Counting the bound states of a sech-type well in two-dimensional hyperbolic space

(a) A particle in two-dimensional hyperbolic space of curvature −1 has H = −∇² + V with V = −20 sech²r + 2 sech⁴r (ħ²/2m = 1), where r is the distance from a fixed point. How many levels E₀ < E₁ < … lie below the continuum among radial states? Also enclose the highest of them.
(b) As in (a), with V = −20 sech²r + 4 sech⁴r.
(c) As in (a), with V = −20 sech²r + 10 sech⁴r.

Bounds are rounded outwards (lower ones down, upper ones up). Gaps and percentages come from the rounded numbers as printed.

(a) All levels below are those among radial states. Here ∇²ψ = ψ″ + ψ′ coth r, with weight sinh r. Put y = sech²r ∈ (0, 1], so that y′ = −2y tanh r, tanh²r = 1 − y and V = 2y² − 20y. The continuum starts at 1/4, which is also the min–max value of any level that doesn't exist.

The Pöschl–Teller potential V₀ = −20y has levels eₙ = 1/4 − (7/2 − 2n)² for n < 7/4, and a continuum from 1/4. Since
  V − V₀ = 2y² ≥ 0
min–max gives E₂ ≥ 1/4. So there are at most two levels among radial states.

Take φ = sech²r and the orthogonal χ = (y − 3/5)φ. Matrix elements are taken as (g, Hh) = ∫(g′h′ + Vgh). Averaging over the normalized φ², ⟨yⁿ⁺¹⟩/⟨yⁿ⟩ = (2n + 3)/(2n + 5), so ⟨y⟩ = 3/5, ⟨y²⟩ = 3/7, ⟨y³⟩ = 1/3 and ⟨y⁴⟩ = 3/11. Then
  (φ, Hφ) = ⟨4 − 24y + 2y²⟩ = 4 − 72/5 + 6/7 = −334/35
  (φ, Hχ) = ⟨−12/5 + 112y/5 − 146y²/5 + 2y³⟩ = −12/5 + 336/25 − 438/35 + 2/3 = −424/525
  (χ, Hχ) = ⟨36/25 − 456y/25 + 1258y²/25 − 192y³/5 + 2y⁴⟩ = 36/25 − 1368/125 + 3774/175 − 64/5 + 6/11 = −1856/9625
  ‖χ‖² = ⟨9/25 − 6y/5 + y²⟩ = 9/25 − 18/25 + 3/7 = 12/175
The Ritz values solve (E + 334/35)(E + 464/165) = 44944/4725, so E₀ ≤ −1427/231 − √((3887/1155)² + 44944/4725) < −10.742 and E₁ ≤ −1427/231 + √((3887/1155)² + 44944/4725) < −1.612. That is below 1/4, so the count among radial states is exactly two.

The Pöschl–Teller potential V₀ = −667y/36 has levels eₙ = 1/4 − (10/3 − 2n)² for n < 5/3, and a continuum from 1/4. Since
  V − V₀ + 9/32 = 9/32 − 53y/36 + 2y² = 2(y − 3/8)² + y/36 ≥ 0
min–max gives E₁ ≥ −55/36 − 9/32 = −521/288.

So −1.810 ≤ E₁ ≤ −1.612, a gap of 10% of its binding energy (1.89). Numerically (uncertified) E₁ ≈ −1.6410. On the same scale the lower bound misses it by 8.9%, and the upper by 1.5%.

(b) Put y = sech²r ∈ (0, 1], so that y′ = −2y tanh r, tanh²r = 1 − y and V = 4y² − 20y.

The Pöschl–Teller potential V₀ = −20y has levels eₙ = 1/4 − (7/2 − 2n)² for n < 7/4, and a continuum from 1/4. Since
  V − V₀ = 4y² ≥ 0
min–max gives E₂ ≥ 1/4. So there are at most two levels among radial states.

Take φ = (sech r)^(3/2) and the orthogonal χ = (y − 1/2)φ. Averaging over the normalized φ², ⟨yⁿ⁺¹⟩/⟨yⁿ⟩ = (n + 1)/(n + 2), so ⟨y⟩ = 1/2, ⟨y²⟩ = 1/3, ⟨y³⟩ = 1/4 and ⟨y⁴⟩ = 1/5. Then
  (φ, Hφ) = ⟨9/4 − 89y/4 + 4y²⟩ = 9/4 − 89/8 + 4/3 = −181/24
  (φ, Hχ) = ⟨−9/8 + 131y/8 − 109y²/4 + 4y³⟩ = −9/8 + 131/16 − 109/12 + 1 = −49/48
  (χ, Hχ) = ⟨9/16 − 173y/16 + 77y²/2 − 145y³/4 + 4y⁴⟩ = 9/16 − 173/32 + 77/6 − 145/16 + 4/5 = −131/480
  ‖χ‖² = ⟨1/4 − y + y²⟩ = 1/4 − 1/2 + 1/3 = 1/12
The Ritz values solve (E + 181/24)(E + 131/40) = 2401/192, so E₀ ≤ −649/120 − √((32/15)² + 2401/192) < −9.538 and E₁ ≤ −649/120 + √((32/15)² + 2401/192) < −1.278. That is below 1/4, so the count among radial states is exactly two.

The Pöschl–Teller potential V₀ = −154y/9 has levels eₙ = 1/4 − (19/6 − 2n)² for n < 19/12, and a continuum from 1/4. Since
  V − V₀ + 169/324 = 169/324 − 26y/9 + 4y² = 4(y − 13/36)² ≥ 0
min–max gives E₁ ≥ −10/9 − 169/324 = −529/324.

So −1.633 ≤ E₁ ≤ −1.278, a gap of 23% of its binding energy (1.56). Numerically (uncertified) E₁ ≈ −1.3079. On the same scale the lower bound misses it by 21%, and the upper by 1.9%.

(c) Put y = sech²r ∈ (0, 1], so that y′ = −2y tanh r, tanh²r = 1 − y and V = 10y² − 20y.

The Pöschl–Teller potential V₀ = −20y has levels eₙ = 1/4 − (7/2 − 2n)² for n < 7/4, and a continuum from 1/4. Since
  V − V₀ = 10y² ≥ 0
min–max gives E₂ ≥ 1/4. So there are at most two levels among radial states.

Take φ = sech r and the orthogonal χ = (y − 1/3)φ. Averaging over the normalized φ², ⟨yⁿ⁺¹⟩/⟨yⁿ⟩ = (2n + 1)/(2n + 3), so ⟨y⟩ = 1/3, ⟨y²⟩ = 1/5, ⟨y³⟩ = 1/7 and ⟨y⁴⟩ = 1/9. Then
  (φ, Hφ) = ⟨1 − 21y + 10y²⟩ = 1 − 7 + 2 = −4
  (φ, Hχ) = ⟨−1/3 + 10y − 79y²/3 + 10y³⟩ = −1/3 + 10/3 − 79/15 + 10/7 = −88/105
  (χ, Hχ) = ⟨1/9 − 13y/3 + 229y²/9 − 107y³/3 + 10y⁴⟩ = 1/9 − 13/9 + 229/45 − 107/21 + 10/9 = −8/35
  ‖χ‖² = ⟨1/9 − 2y/3 + y²⟩ = 1/9 − 2/9 + 1/5 = 4/45
The Ritz values solve (E + 4)(E + 18/7) = 1936/245, so E₀ ≤ −23/7 − √((5/7)² + 1936/245) < −6.186 and E₁ ≤ −23/7 + √((5/7)² + 1936/245) = 3√1145/35 − 23/7 < −0.385. That is below 1/4, so the count among radial states is exactly two.

The Pöschl–Teller potential V₀ = −63y/4 has levels eₙ = 1/4 − (3 − 2n)² for n < 3/2, and a continuum from 1/4. Since
  V − V₀ + 1/2 = 1/2 − 17y/4 + 10y² = 10(y − 17/80)² + 31/640 ≥ 0
min–max gives E₁ ≥ −3/4 − 1/2 = −5/4.

So −1.250 ≤ E₁ ≤ −0.385, a gap of 123% of its binding energy (0.706). Numerically (uncertified) E₁ ≈ −0.4560. On the same scale the lower bound misses it by 112%, and the upper by 10%.